11 repelling beads joined by 11 springs

Classical beads a to k move in a plane. Each of the springs ab, ai, bc, bd, be, ef, fg, fj, fk, gh, hi has the energy r²/2, and each of the 55 pairs of beads adds 1/r², r being their distance. Springs can cross. Enclose the lowest energy E₀.

Bounds are rounded outwards (lower ones down, upper ones up), the best c down, and energies in other dimensions up. Unless stated otherwise, gaps come from the printed bounds.

For any w > 0, 1/r² ≥ m(w) − wr²/2 with m = √(2w), and equality at w = 2/r⁴. Giving each pair a weight w leaves Σ m(w) plus a quadratic form in the positions, with the matrix Ω = L − L(w), where L is the springs' graph Laplacian and L(w) that of the weights. So Ω ⪰ 0 proves E₀ ≥ Σ m(w).

Equal weights. The degrees are 2, 4, 1, 1, 2, 4, 2, 2, 2, 1, 1, and det(λ − L) = λ(λ − 1)²(λ⁴ − 10λ³ + 31λ² − 31λ + 7)(λ⁴ − 10λ³ + 31λ² − 35λ + 11). Its lowest nonzero root, 0.31558, must cover the eigenvalue 11w of L(w), so w = 0.02868 (rounded down) and E₀ ≥ 13.17.

Paths. There are 11, 17, 15, 12 pairs at graph distances D = 1, 2, 3, 4. Try w = c/D⁴. By Cauchy–Schwarz a pair's r² is at most D times the sum of r² along a shortest path, so it loads each spring there by c/D³, shared equally among such paths. The loads, divided by c, are
be ef: 1 + 4/8 + 7/27 + 8/64 = 1.8843
ab fg: 1 + 4/8 + 5/27 + 4/64 = 1.7477
bc bd fj fk: 1 + 3/8 + 2/27 + 4/64 = 1.5116
ai gh: 1 + 2/8 + 5/27 + 2/64 = 1.4664
hi: 1 + 2/8 + 3/27 + 4/64 = 1.4236
Loads up to 1 keep Ω ⪰ 0, so c ≈ 0.5307. The unrounded c gives m ≈ 1.0303, 0.2576, 0.1145, 0.0644 and E₀ ≥ 18.20. Testing Ω directly allows c = 0.6553, for 20.22.

Free weights. E is convex in the Gram matrix of the beads, so its minimum in 10 dimensions is easy to find, and its unrounded distances give the best w, here rounded down.
pairs | D | r | w | m | r in 2D
ab fg | 1 | 1.445 | 0.459 | 0.9581 | 1.45
ai gh | 1 | 1.340 | 0.62 | 1.1136 | 1.33
bc bd fj fk | 1 | 1.357 | 0.589 | 1.0854 | 1.36–1.38
be ef | 1 | 1.496 | 0.398 | 0.8922 | 1.52
hi | 1 | 1.322 | 0.654 | 1.1437 | 1.31
ac ad gj gk | 2 | 2.335 | 0.0672 | 0.3666 | 1.97–2.80
ae eg | 2 | 2.287 | 0.0731 | 0.3824 | 2.18
ah gi | 2 | 2.386 | 0.0616 | 0.3510 | 2.35
bf | 2 | 2.930 | 0.0271 | 0.2328 | 3.01
bi fh | 2 | 2.636 | 0.0414 | 0.2877 | 2.68
cd jk | 2 | 2.011 | 0.122 | 0.4940 | 1.80
ce de ej ek | 2 | 2.435 | 0.0568 | 0.3370 | 2.12–2.90
af bg | 3 | 3.275 | 0.0173 | 0.1860 | 3.27
ag | 3 | 2.948 | 0.0264 | 0.2298 | 2.85
bh fi | 3 | 3.290 | 0.017 | 0.1844 | 3.33
bj bk cf df | 3 | 3.843 | 0.00916 | 0.1354 | 3.57–4.39
ci di hj hk | 3 | 3.557 | 0.0125 | 0.1581 | 3.29–4.03
eh ei | 3 | 2.891 | 0.0286 | 0.2392 | 2.82
aj ak cg dg | 4 | 4.296 | 0.00587 | 0.1084 | 4.26–4.50
ch dh ij ik | 4 | 4.299 | 0.00585 | 0.1082 | 4.29–4.58
cj ck dj dk | 4 | 4.636 | 0.00433 | 0.0931 | 3.61–5.76
Ω has the diagonal 0.596, 1.844, 0.123, 0.123, 0.773, 1.844, 0.596, 0.541, 0.541, 0.123, 0.123, and exact elimination finds only the positive pivots 0.596, 1.35, 0.02, 0.002, 0.220, 0.599, 0.413, 0.009, 0.0004, 0.0005. So E₀ ≥ 21.35. Weights of 14 digits (0.01 s) give 21.36, and with the best of 150 descents in 2D,
21.36 ≤ E₀ ≤ 21.62.

Relative to the upper bound, the gap is 39% with equal weights, 16% with paths, 6.5% with the best c and 1.2% with free weights. The relaxed optimum spans 4 dimensions (numerically), with Σx² = 29.0, 15.3, 2.02, 2.02 along its principal axes. The trial has Σx² = 32.5, 18.1. Of the gap, from unrounded values, 3.6% is the quadratic form Ω, and the tangents lose 96.4%, led by the rows of ac (36.6%), ce (26.6%) and cd (9.6%). The best energies found in 1D (35.74) and in 3D (21.37) obey the same bound.